Bounds on the spread of a π₃ hole in acetanilide

Acetanilide, C₈H₉NO, has the SMILES CC(=O)Nc1ccccc1, whose order numbers its heavy atoms. Its heavy atoms are held planar, with these (x, y, z) in Å and their images under x → −x: C1 (0, 0.48, −3.45), C2 (0, −0.31, −2.15), O3 (0, −1.53, −2.13), N4 (0, 0.48, −1.02), C5 (0, 0.10, 0.34), C6 (0, 1.13, 1.29), C7 (0, 0.84, 2.65), C8 (0, −0.49, 3.09), C9 (0, −1.51, 2.14), C10 (0, −1.23, 0.77), H on C1 (0, −0.22, −4.28), H on C1 (0.89, 1.12, −3.52). The other hydrogens lie on the outer bisectors, with N–H = 1.01 Å and C–H = 1.09 Å. π means odd in x. Ĥ is the Coulomb Hamiltonian of 8 of its 12 valence π electrons (64 electrons in all are frozen) in 8 orbitals: π₃² π₄² π₅² π₆² of Hartree–Fock (RHF) in 6-31G, and the lowest 4 of the 5 virtual π combinations closest to the STO-3G space. Its rounded integrals define a finite-basis problem, not the continuum one. Energies are in eV, with totals counted from E(RHF) = −437.344 Eh. The Fock levels are π₃ −13.64 (23% on O3), π₄ −11.89, π₅ −9.18, π₆ −8.32 (27% on C8), π₇ 5.67 (27% on C2), π₈ 6.34 (27% on C7), π₉ 7.55 (30% on C2) and π₁₀ 12.58. Percentages are uncertified weights of orbitals on atoms and, below, of vectors in excitations i → a of the RHF determinant (only the largest are listed).

ψ is the lowest of 1764 ¹A′ states (in Cs). An electron is suddenly removed from π₃. Bound the probability F(t) that the ion is left less than t above ψ, from k Lanczos steps on the normalized hole state. Their diagonal and off-diagonal elements a_k and b_k are fixed by its first 2k energy moments (ψ comes from an untimed, verified diagonalization). Bounds are rounded outwards. Widths are taken from the printed bounds; other table entries, intermediate steps and diagnostics use unrounded values.

The π₃ spin orbital has occupation 0.9860, and its hole spreads over 2352 ²A″ states with mean a₁ = 13.966, against Koopmans' 13.64. The variance, b₁² = 3.048², is 20% π₅ π₆ → π₈, 17% π₄ π₆ → π₇ and 7.1% π₃ π₄ → π₉. By Cantelli, F(10) ≤ 3.048²/(3.048² + 3.966²) ≈ 0.372 and F(22) ≥ 8.034²/(3.048² + 8.034²) ≈ 0.874.

With a₂ = 21.176 and b₂ = 5.113, the orthonormal polynomials at t = 16 are p₁ = 2.034/3.048 = 0.6673 and p₂ = (−5.176×0.6673 − 3.048)/5.113 = −1.2716. So a line at 16 can hold at most 1/(1 + 0.6673² + 1.2716²) ≈ 0.327. It does so when the Lanczos matrix is extended to 3×3 with the diagonal element 16 − 5.113×0.6673/(−1.2716) ≈ 18.7, which gives the rounded weights 0.6313 at 12.1, 0.3265 at 16 and 0.0422 at 25.7. By the Chebyshev–Markov–Stieltjes inequalities, its weight below t, without and with that line, encloses the true one: F(16) is in [0.631, 0.958]. No gap is needed.

The chain goes on with (a, b) = (27.6, 8.9), (36.1, 12.4), …, and 32 steps take 82 ms. The table bounds F(t), and its last row the most that any cell of a fine partition of the energy axis can hold:
t | k = 1 | k = 2 | k = 4 | k = 8 | k = 16 | k = 32
10 | [0, 0.372] | [0, 0.130] | [0, 0.017] | [0, 0.003] | [0, 0.002] | [0, 0.001]
12 | [0, 0.707] | [0, 0.578] | [0, 0.364] | [0, 0.202] | [0, 0.122] | [0.020, 0.021]
13 | [0, 0.909] | [0, 0.904] | [0.178, 0.837] | [0.419, 0.801] | [0.602, 0.785] | [0.777, 0.778]
14 | [0, 1] | [0.209, 0.938] | [0.588, 0.855] | [0.682, 0.818] | [0.754, 0.789] | [0.777, 0.778]
15 | [0.103, 1] | [0.478, 0.949] | [0.695, 0.875] | [0.731, 0.840] | [0.770, 0.795] | [0.777, 0.778]
16 | [0.307, 1] | [0.631, 0.958] | [0.737, 0.902] | [0.752, 0.875] | [0.774, 0.815] | [0.777, 0.787]
18 | [0.636, 1] | [0.767, 0.978] | [0.781, 0.968] | [0.792, 0.960] | [0.818, 0.949] | [0.864, 0.930]
22 | [0.874, 1] | [0.874, 1] | [0.917, 0.995] | [0.934, 0.989] | [0.945, 0.980] | [0.954, 0.968]
any one line | ≤ 1 | ≤ 0.91 | ≤ 0.82 | ≤ 0.78 | ≤ 0.77 | ≤ 0.76

Diagonalization (uncertified) finds the main lines 0.020 at 11.35 (79% π₄ hole), 0.76 at 12.55 (71% π₃ hole), 0.023 at 16.77 (18% π₄ π₆ → π₇) and 0.076 at 17.67 (27% π₅ π₆ → π₈). The widest interval left, at t = 18, is 0.33 eV from the line at 17.67. By k = 32, at least 24% of the π₃ hole is provably outside its strongest line.

For each hole, the same bounds on F at a window's two ends bound the weight in it:
hole | occupation | a₁ | b₁ | k | heaviest Ritz line | window | weight in it
π₃ | 0.986 | 13.97 | 3.05 | 32 | 0.757 at 12.55 | 11 to 15 | [0.777, 0.778]
π₄ | 0.983 | 12.27 | 2.88 | 32 | 0.850 at 11.35 | 9 to 13 | [0.889, 0.892]
π₅ | 0.962 | 9.88 | 2.77 | 32 | 0.940 at 9.22 | 7 to 11 | [0.940, 0.941]
π₆ | 0.966 | 8.93 | 2.86 | 32 | 0.949 at 8.31 | 6 to 10 | [0.949, 0.950]